# A lower bound on the energy of every unrestricted Hartree–Fock determinant with a given spin projection: one C–N π bond and one C–O σ bond of maleimide with its C5–O6 bond stretched to 1.90 Å

Maleimide (C₄H₃NO₂, SMILES O=C1C=CC(=O)N1, with its heavy atoms numbered from the left), with its C5–O6 bond stretched from 1.20 to 1.90 Å. Bond lengths in Å: C5–N 1.38. We keep 4 electrons in 4 localized RHF/6-31G orbitals, and freeze the other 46. Filled in the mean field: 1 = σ(C5–O6), 2 = π(C5–N). Empty: 3 = π*(C5–N), 4 = σ*(C5–O6).

H = Σ h_pq E_pq + ½ Σ (pq|rs) (E_pq E_rs − δ_qr E_ps), where E_pq = a†_p↑ a_q↑ + a†_p↓ a_q↓. It is defined by these rounded integrals, in units of 10 millihartree, with h_pq = h_qp and (pq|rs) = (qp|rs) = (rs|pq). Any others are zero.
h11 = −176, h22 = −170, h33 = −145, h44 = −108, h14 = −18, h23 = −3
(11|11) = 61, (11|22) = 29, (11|33) = 47, (11|44) = 50, (22|22) = 57, (22|33) = 38, (22|44) = 22, (33|33) = 54, (33|44) = 35, (44|44) = 68
(12|12) = 1, (13|13) = 5, (14|14) = 14, (23|23) = 7, (34|34) = 2
(11|14) = 8, (11|23) = 7, (22|14) = 5, (22|23) = −9, (33|14) = 11, (33|23) = 6, (44|14) = −11, (44|23) = 4
(12|13) = 2, (12|34) = 1, (13|24) = 1, (13|34) = 3, (14|23) = 2

Proved bounds are rounded outwards, and the gaps between them come from the printed numbers. Means, estimates and other approximate numbers below are rounded one at a time, so a list of them can miss its exact total in the last digit, and one that shows as zero may just be small.

Let E be the lowest energy of any single determinant with two up and two down electrons, whose orbitals are real combinations of these and may differ between the spins. A self-consistent field calculation finds only a stationary point. The aim is to prove how far below it the global minimum can be.

## The energy as a quadratic polynomial

A determinant is described by a density matrix γ for each spin, which is symmetric, has γ² = γ, and has the number of electrons as its trace. The mean-field determinant |2200⟩ has the energy −460. If δ↑ and δ↓ are the changes in γ from it, and δ is their sum, the energy changes by exactly
Σ_σ tr F_σ δ_σ + ½ Σ (pq|rs) δ_pq δ_rs − ½ Σ_σ Σ (pr|qs) δ_σpq δ_σrs.
Its Fock matrix F_σpq = h_pq + Σ (pq|rs)(γ↑ + γ↓)_rs − Σ (pr|qs) γ_σrs is
for both spins: F11 = −58, F22 = −56, F33 = 13, F44 = 22
The exchange term makes this polynomial non-convex. But we may add Σ_σ tr Λ_σ (γ_σ² − γ_σ) for any symmetric matrices Λ, as that is zero for every determinant. It adds tr Λ δ² to the quadratic part. If that makes it positive definite, completing the square gives a lower bound. We settle for the first such bound that comes within 2 millihartree of our upper bound, if one does.

## The natural multipliers

To cancel the linear terms among the filled orbitals and among the empty ones, take Λ = γ (μ − F) γ + (1 − γ)(F − μ)(1 − γ), where μ is free because the trace of δ_σ is zero. That leaves only the elements of F between filled and empty orbitals, which vanish at a stationary point. Choose μ to make the quadratic part as positive as possible:
for both spins, μ = −22: Λ11 = 36, Λ22 = 34, Λ33 = 35, Λ44 = 44

Two kinds of change are most likely to make the quadratic part negative, because they move the two spins oppositely and so cost no Coulomb energy. Let Δ = F_aa − F_ii, averaged over the spins that move. Rotating a filled orbital i towards an empty one a, with δ↑_ia = −δ↓_ia = x, gives 2x² (Δ − (ii|aa) − (ia|ia)). Moving occupation, with δ↑_aa = −δ↑_ii = −δ↓_aa = δ↓_ii = x, gives 2x² (Δ − ½ (ii|ii) − ½ (aa|aa) + (ia|ia)).

| i → a | Δ | bracket for rotating | bracket for moving occupation |
| --- | --- | --- | --- |
| 1 → 3 | 71 | 19 | 18.5 |
| 1 → 4 | 80 | 16 | 29.5 |
| 2 → 3 | 69 | 24 | 20.5 |
| 2 → 4 | 78 | 56 | 15.5 |

An exact Cholesky factorization shows that the quadratic part is positive definite on traceless δ↑ and δ↓. Its lowest eigenvalue, for tr δ↑² + tr δ↓² = 1, is about 0.045. There is no linear term, so E ≥ −460.00.

## What correlation adds

Let E′ be the lowest energy of any state of 4 electrons.

H is small enough to diagonalize numerically, so we use the ground state and its energy to choose a short trial state, allowing up to six configurations and 20 determinants in all. For an upper bound, mix these configurations, where |↑20↓⟩ means a†_1↑ a†_2↑ a†_2↓ a†_4↓ acting on the vacuum, and so on:
φ1 = |2200⟩
φ2 = |0202⟩
φ3 = |2020⟩
φ4 = |0220⟩
φ5 = |↑20↓⟩ − |↓20↑⟩
The determinant |2200⟩ has the energy −2·176 − 2·170 + 61 + 57 + 4·29 − 2·1 = −460. By the Slater–Condon rules, the lower triangle of ⟨φi|H + 460|φj⟩ is
φ1: 0
φ2: 14, 117
φ3: 7, 0, 111
φ4: 5, 2, 1, 79
φ5: 0, −38, 0, 6, 116
Take ψ′ = 20 φ1 − 3 φ2 − φ3 − φ4 − φ5. Then ⟨ψ′|H + 460|ψ′⟩ = −1003 and ⟨ψ′|ψ′⟩ = 413, so E′ ≤ −460 − 1003/413 ≤ −462.42.

So no such determinant comes within 2.42 of the true energy.

## Result

So it is proved that E = −460 exactly: the mean-field determinant is the global minimum.

# The same method for one N–O π bond and one lone pair of nitroxyl with its N–H bond stretched to 1.50 Å

Nitroxyl (HNO, SMILES N=O), with its N–H bond stretched from 1.06 to 1.50 Å. Bond lengths in Å: N–O 1.20. We keep 4 electrons in 3 localized RHF/def2-SVP orbitals, and freeze the other 12. Filled in the mean field: 1 = sp(N), 2 = π(N–O). Empty: 3 = π*(N–O).

H = Σ h_pq E_pq + ½ Σ (pq|rs) (E_pq E_rs − δ_qr E_ps), where E_pq = a†_p↑ a_q↑ + a†_p↓ a_q↓. It is defined by these rounded integrals, in units of 5 millihartree, with h_pq = h_qp and (pq|rs) = (qp|rs) = (rs|pq). Any others are zero.
h11 = −484, h22 = −414, h33 = −377, h23 = −43
(11|11) = 159, (11|22) = 89, (11|33) = 112, (22|22) = 118, (22|33) = 114, (33|33) = 123
(12|12) = 6, (13|13) = 15, (23|23) = 37
(11|23) = 32, (22|23) = −12, (33|23) = 4
(12|13) = 9

Let E be the lowest energy of any single determinant with two up and two down electrons, whose orbitals are real combinations of these and may differ between the spins.

## The energy as a quadratic polynomial

The mean-field determinant |220⟩ has the energy −1175.
Its Fock matrix F_σpq = h_pq + Σ (pq|rs)(γ↑ + γ↓)_rs − Σ (pr|qs) γ_σrs is
for both spins: F11 = −153, F22 = −124, F33 = 23

## The natural multipliers

Choose μ to make the quadratic part as positive as possible:
for both spins, μ = 11: Λ11 = 164, Λ22 = 135, Λ33 = 12

| i → a | Δ | bracket for rotating | bracket for moving occupation |
| --- | --- | --- | --- |
| 1 → 3 | 176 | 49 | 50 |
| 2 → 3 | 147 | −4 | 63.5 |

Here the quadratic part isn't positive. Its lowest eigenvalue, for tr δ↑² + tr δ↓² = 1, is about −3.8. For example, with the nonzero elements
δ↑23 = 1, δ↓23 = −1
it is −8. Either there is a lower determinant, or these multipliers are too weak to show that there isn't.

Going downhill numerically from 40 random starts finds nothing that is even a millihartree lower.

## Using the limits on the occupations

So far nothing says directly that each occupation lies between 0 and 1. The term (pp|pp) δ↑_pp δ↓_pp can then be negative even for a filled or an empty orbital, by taking one spin's occupation outside that range. But γ↑_pp γ↓_pp and (1 − γ↑_pp)(1 − γ↓_pp) are nonnegative, so we may subtract multiples of them, which cancels part of that term. Tuning for the most positive quadratic part, with a penalty on large multiples, and then rounding, subtract
7(1 − γ↑22)(1 − γ↓22) + 8 γ↑33 γ↓33

With the same rule for Λ about this determinant, the best choice is μ = 17 for both spins.

The quadratic part's lowest eigenvalue is then about −3.6, which isn't enough.

## Tuning all the multipliers

Large enough multipliers always make the quadratic part positive, but they leave a linear term, and completing the square then costs something. Tuning all the multipliers numerically for the best bound, with a safety margin so that the quadratic part stays positive when they are rounded, gives
for both spins: Λ11 = 165.6, Λ22 = 148.8, Λ33 = 6.3, Λ23 = 0.8
and, in place of any earlier ones, the nonnegative products to subtract are 4.3 γ↑33 γ↓33.

An exact Cholesky factorization shows that the quadratic part is positive definite on traceless δ↑ and δ↓. Its lowest eigenvalue, for tr δ↑² + tr δ↓² = 1, is about 0.29. Completing the square on the linear terms that remain puts the polynomial's minimum at most 0.41 below −1175, so E ≥ −1175.41.

## What correlation adds

Let E′ be the lowest energy of any state of 4 electrons.

H is small enough to diagonalize numerically, so we use the ground state and its energy to choose a short trial state, allowing up to six configurations and 20 determinants in all. For an upper bound, mix these configurations, where |220⟩ means a†_1↑ a†_1↓ a†_2↑ a†_2↓ acting on the vacuum, and so on:
φ1 = |220⟩
φ2 = |202⟩
φ3 = |022⟩
The determinant |220⟩ has the energy −2·484 − 2·414 + 159 + 118 + 4·89 − 2·6 = −1175. By the Slater–Condon rules, the lower triangle of ⟨φi|H + 1175|φj⟩ is
φ1: 0
φ2: 37, 153
φ3: 15, 6, 216
Take ψ′ = 20 φ1 − 5 φ2 − φ3. Then ⟨ψ′|H + 1175|ψ′⟩ = −3899 and ⟨ψ′|ψ′⟩ = 426, so E′ ≤ −1175 − 3899/426 ≤ −1184.15.

So no such determinant comes within 8.74 of the true energy.

## Result

So −1175.41 ≤ E ≤ −1175.00 is proved for this Hamiltonian. No such determinant is more than 0.41 below the mean-field one.

# The same method for 5 electrons in 5 orbitals of the cyclohexadienyl radical with its C6–H13 bond stretched to 2.10 Å

The cyclohexadienyl radical (C₆H₇, SMILES C1=C[CH]C=CC1, with its heavy atoms numbered from the left), with its C6–H13 bond stretched from 1.10 to 2.10 Å. Bond lengths in Å: C1–C2, C4–C5 1.36; C2–C3, C3–C4 1.40; C5–C6 1.49. We keep 5 electrons in 5 localized ROHF/6-31G orbitals of the doublet, and freeze the other 38. Filled in the mean field: 1 = π(C1–C2–C3), 2 = π(C3–C4–C5). Half filled: 3 = s(H13). Empty: 4 = π*(C2–C3–C4), 5 = π*(C4–C5–C6). Only the repulsion integrals that round to at least 20 millihartree in size are kept, and the mean field of the others is included in h.

H = Σ h_pq E_pq + ½ Σ (pq|rs) (E_pq E_rs − δ_qr E_ps), where E_pq = a†_p↑ a_q↑ + a†_p↓ a_q↓. It is defined by these rounded integrals, in millihartree, with h_pq = h_qp and (pq|rs) = (qp|rs) = (rs|pq). Any others are zero.
h11 = −1417, h22 = −1417, h33 = −1010, h44 = −1101, h55 = −1010, h12 = −55, h13 = 6, h14 = 13, h15 = 37, h23 = 6, h24 = 13, h25 = −33, h35 = −48, h45 = 56
(11|11) = 396, (11|22) = 245, (11|33) = 151, (11|44) = 337, (11|55) = 223, (22|22) = 396, (22|33) = 151, (22|44) = 337, (22|55) = 360, (33|33) = 563, (33|44) = 149, (33|55) = 197, (44|44) = 426, (44|55) = 271, (55|55) = 439
(12|12) = 24, (14|14) = 64, (24|24) = 64, (25|25) = 76, (45|45) = 36
(11|14) = 40, (11|15) = −37, (11|24) = −38, (11|45) = −20, (22|14) = −38, (22|24) = 40, (22|25) = 33, (22|35) = 24, (22|45) = 55, (33|34) = 42, (33|35) = −40, (33|45) = −20, (44|12) = 46, (44|14) = −39, (44|24) = −39, (44|25) = 43, (44|34) = −32, (44|45) = 23, (55|12) = −21, (55|15) = 39, (55|24) = 48, (55|25) = −38, (55|35) = 29, (55|45) = 23
(12|14) = −22, (12|24) = −22, (14|45) = −20, (24|25) = 20, (24|45) = 25, (25|45) = 30

Let E be the lowest energy of any single determinant with three up and two down electrons, whose orbitals are real combinations of these and may differ between the spins.

## The energy as a quadratic polynomial

The mean-field determinant |22↑00⟩ has the energy −4350.
Its Fock matrix F_σpq = h_pq + Σ (pq|rs)(γ↑ + γ↓)_rs − Σ (pr|qs) γ_σrs is
for spin up: F11 = −404, F22 = −404, F33 = −406, F44 = 268, F55 = 277, F12 = −55, F13 = 6, F14 = −1, F23 = 6, F24 = −1, F45 = 86
for spin down: F11 = −404, F22 = −404, F33 = 157, F44 = 268, F55 = 277, F12 = −55, F13 = 6, F14 = −1, F23 = 6, F24 = −1, F34 = 42, F35 = −40, F45 = 86

## The natural multipliers

Choose μ to make the quadratic part as positive as possible:
for spin up, μ = −13: Λ11 = 391, Λ22 = 391, Λ33 = 393, Λ44 = 281, Λ55 = 290, Λ12 = 55, Λ13 = −6, Λ23 = −6, Λ45 = 86
for spin down, μ = −143: Λ11 = 261, Λ22 = 261, Λ33 = 300, Λ44 = 411, Λ55 = 420, Λ12 = 55, Λ34 = 42, Λ35 = −40, Λ45 = 86

When only one spin can move, either kind gives x² (Δ − (ii|aa) + (ia|ia)).

| i → a | Δ | bracket for rotating | bracket for moving occupation |
| --- | --- | --- | --- |
| 1 → 3, down only | 561 | 410 | 410 |
| 1 → 4 | 672 | 271 | 325 |
| 1 → 5 | 681 | 458 | 263.5 |
| 2 → 3, down only | 561 | 410 | 410 |
| 2 → 4 | 672 | 271 | 325 |
| 2 → 5 | 681 | 245 | 339.5 |
| 3 → 4, up only | 674 | 525 | 525 |
| 3 → 5, up only | 683 | 486 | 486 |

An exact Cholesky factorization shows that the quadratic part is positive definite on traceless δ↑ and δ↓. Its lowest eigenvalue, for tr δ↑² + tr δ↓² = 1, is about 43. Completing the square on the linear terms that remain puts the polynomial's minimum at most 0.2 below −4350, so E ≥ −4350.2.

Going downhill numerically from 40 random starts gets only about 0.17 below the mean field, so we keep the mean-field determinant.

## What correlation adds

Let E′ be the lowest energy of any state of 5 electrons.

H is small enough to diagonalize numerically, so we use the ground state and its energy to choose a short trial state, allowing up to six configurations and 20 determinants in all. For an upper bound, mix these configurations, where |20↑↑↓⟩ means a†_1↑ a†_1↓ a†_3↑ a†_4↑ a†_5↓ acting on the vacuum, and so on:
φ1 = |22↑00⟩
φ2 = |20↑02⟩
φ3 = |02↑20⟩
φ4 = |20↑20⟩
φ5 = |20↑↑↓⟩ − |20↑↓↑⟩
The determinant |22↑00⟩ has the energy −2·1417 − 2·1417 − 1010 + 396 + 396 + 4·245 + 2·151 + 2·151 − 2·24 = −4350. By the Slater–Condon rules, the lower triangle of ⟨φi|H + 4350|φj⟩ is
φ1: 0
φ2: 76, 909
φ3: 64, 0, 946
φ4: 64, 36, 24, 946
φ5: 40, 38, 0, 38, 1604
Take ψ′ = 50 φ1 − 4 φ2 − 3 φ3 − 3 φ4 − φ5. Then ⟨ψ′|H + 4350|ψ′⟩ = −37796 and ⟨ψ′|ψ′⟩ = 2536, so E′ ≤ −4350 − 37796/2536 ≤ −4364.9.

So no such determinant comes within 14.7 of the true energy.

## Result

So −4350.2 ≤ E ≤ −4350.0 is proved for this Hamiltonian. No such determinant is more than 0.2 below the mean-field one.

# The same method for the out-of-plane π electrons of the radical cation of methyl isocyanate with its C1–N bond stretched to 2.80 Å

C₂H₃NO⁺, the radical cation of methyl isocyanate (SMILES CN=C=O, with its heavy atoms numbered from the left), with its C1–N bond stretched from 1.35 to 2.80 Å. Bond lengths in Å: N–C3 1.21; C3–O 1.14. We keep 3 electrons in 3 localized ROHF/6-31G orbitals of the doublet, and freeze the other 26. Filled in the mean field: 1 = π(C3–O). Half filled: 2 = p(N) − p(O). Empty: 3 = π*(N–C3–O).

H = Σ h_pq E_pq + ½ Σ (pq|rs) (E_pq E_rs − δ_qr E_ps), where E_pq = a†_p↑ a_q↑ + a†_p↓ a_q↓. It is defined by these rounded integrals, in units of 5 millihartree, with h_pq = h_qp and (pq|rs) = (qp|rs) = (rs|pq). Any others are zero.
h11 = −340, h22 = −262, h33 = −226, h12 = 4, h13 = −2, h23 = 27
(11|11) = 114, (11|22) = 69, (11|33) = 100, (22|22) = 109, (22|33) = 85, (33|33) = 106
(12|12) = 15, (13|13) = 25, (23|23) = 22
(11|12) = −16, (11|13) = 9, (11|23) = −21, (22|12) = 13, (22|13) = −1, (22|23) = 21, (33|13) = −6, (33|23) = −7
(12|13) = −14, (12|23) = 13, (13|23) = −3

Let E be the lowest energy of any single determinant with two up and one down electron, whose orbitals are real combinations of these and may differ between the spins.

## The energy as a quadratic polynomial

The mean-field determinant |2↑0⟩ has the energy −705.
Its Fock matrix F_σpq = h_pq + Σ (pq|rs)(γ↑ + γ↓)_rs − Σ (pr|qs) γ_σrs is
for spin up: F11 = −172, F22 = −139, F33 = 12, F12 = −12, F13 = −7, F23 = −1
for spin down: F11 = −157, F22 = −30, F33 = 34, F12 = 1, F13 = 6, F23 = 20

## The natural multipliers

Choose μ to make the quadratic part as positive as possible:
for spin up, μ = 28: Λ11 = 200, Λ22 = 167, Λ33 = −16, Λ12 = 12
for spin down, μ = −84: Λ11 = 73, Λ22 = 54, Λ33 = 118, Λ23 = 20

| i → a | Δ | bracket for rotating | bracket for moving occupation |
| --- | --- | --- | --- |
| 1 → 2, down only | 127 | 73 | 73 |
| 1 → 3 | 187.5 | 62.5 | 102.5 |
| 2 → 3, up only | 151 | 88 | 88 |

An exact Cholesky factorization shows that the quadratic part is positive definite on traceless δ↑ and δ↓. Its lowest eigenvalue, for tr δ↑² + tr δ↓² = 1, is about 3.1. Completing the square on the linear terms that remain puts the polynomial's minimum at most 4.11 below −705, so E ≥ −709.11.

## A lower determinant

Going downhill numerically from 40 random starts, and keeping the lowest result, leads to these orbitals, as unnormalized combinations of orbitals 1 to 3:
for spin up: (1, 0, 0.14) and (0, 1, −0.03)
for spin down: (1, 0.09, −0.13)
Its occupations are about (1.96, 1.01, 0.04), and its mean of S² is about 0.82. Evaluating its energy exactly gives E ≤ −706.72, which is about 1.72 below the mean field.

Its Fock matrix, which the working uses unrounded, has these elements, apart from any that round to zero:
for spin up: F11 = −175.3, F22 = −140, F33 = 12.2, F12 = −5.2, F13 = −26.2, F23 = 3.7
for spin down: F11 = −151.8, F22 = −27.8, F33 = 32.1, F12 = −8.9, F13 = 22.7, F23 = 20.7

Use the same rule for Λ, about this determinant. Choose μ to make the quadratic part as positive as possible, and round:
for spin up, μ = −16: Λ11 = 160.4, Λ22 = 124, Λ33 = 34.5, Λ12 = 5, Λ13 = 17.8, Λ23 = −2.1
for spin down, μ = −146: Λ11 = 12.9, Λ22 = 118.3, Λ33 = 178.4, Λ12 = −7.1, Λ13 = 20.1, Λ23 = 20.5

An exact Cholesky factorization shows that the quadratic part is positive definite on traceless δ↑ and δ↓. Its lowest eigenvalue, for tr δ↑² + tr δ↓² = 1, is about 7.8. Completing the square on the linear terms that remain puts the polynomial's minimum at most 0.01 below −706.72, so E ≥ −706.73.

## What correlation adds

Let E′ be the lowest energy of any state of 3 electrons.

H is small enough to diagonalize numerically, so we use the ground state and its energy to choose a short trial state, allowing up to six configurations and 20 determinants in all. For an upper bound, mix these configurations, where |2↑0⟩ means a†_1↑ a†_1↓ a†_2↑ acting on the vacuum, and so on:
φ1 = |2↑0⟩
φ2 = |0↑2⟩
φ3 = |↑↑↓⟩ − 2|↑↓↑⟩ + |↓↑↑⟩
φ4 = |02↑⟩
φ5 = |↑20⟩
The determinant |2↑0⟩ has the energy −2·340 − 262 + 114 + 2·69 − 15 = −705. By the Slater–Condon rules, the lower triangle of ⟨φi|H + 705|φj⟩ is
φ1: 0
φ2: 25, 245
φ3: −39, 39, 747
φ4: 14, −41, −60, 212
φ5: −1, 3, 123, −17, 73
Take ψ′ = 50 φ1 − 6 φ2 + 3 φ3 − 4 φ4 − 5 φ5. Then ⟨ψ′|H + 705|ψ′⟩ = −17162 and ⟨ψ′|ψ′⟩ = 2631, so E′ ≤ −705 − 17162/2631 ≤ −711.52.

So no such determinant comes within 4.79 of the true energy.

## Result

So −706.73 ≤ E ≤ −706.72 is proved for this Hamiltonian. No such determinant is more than 0.01 below the one that was found.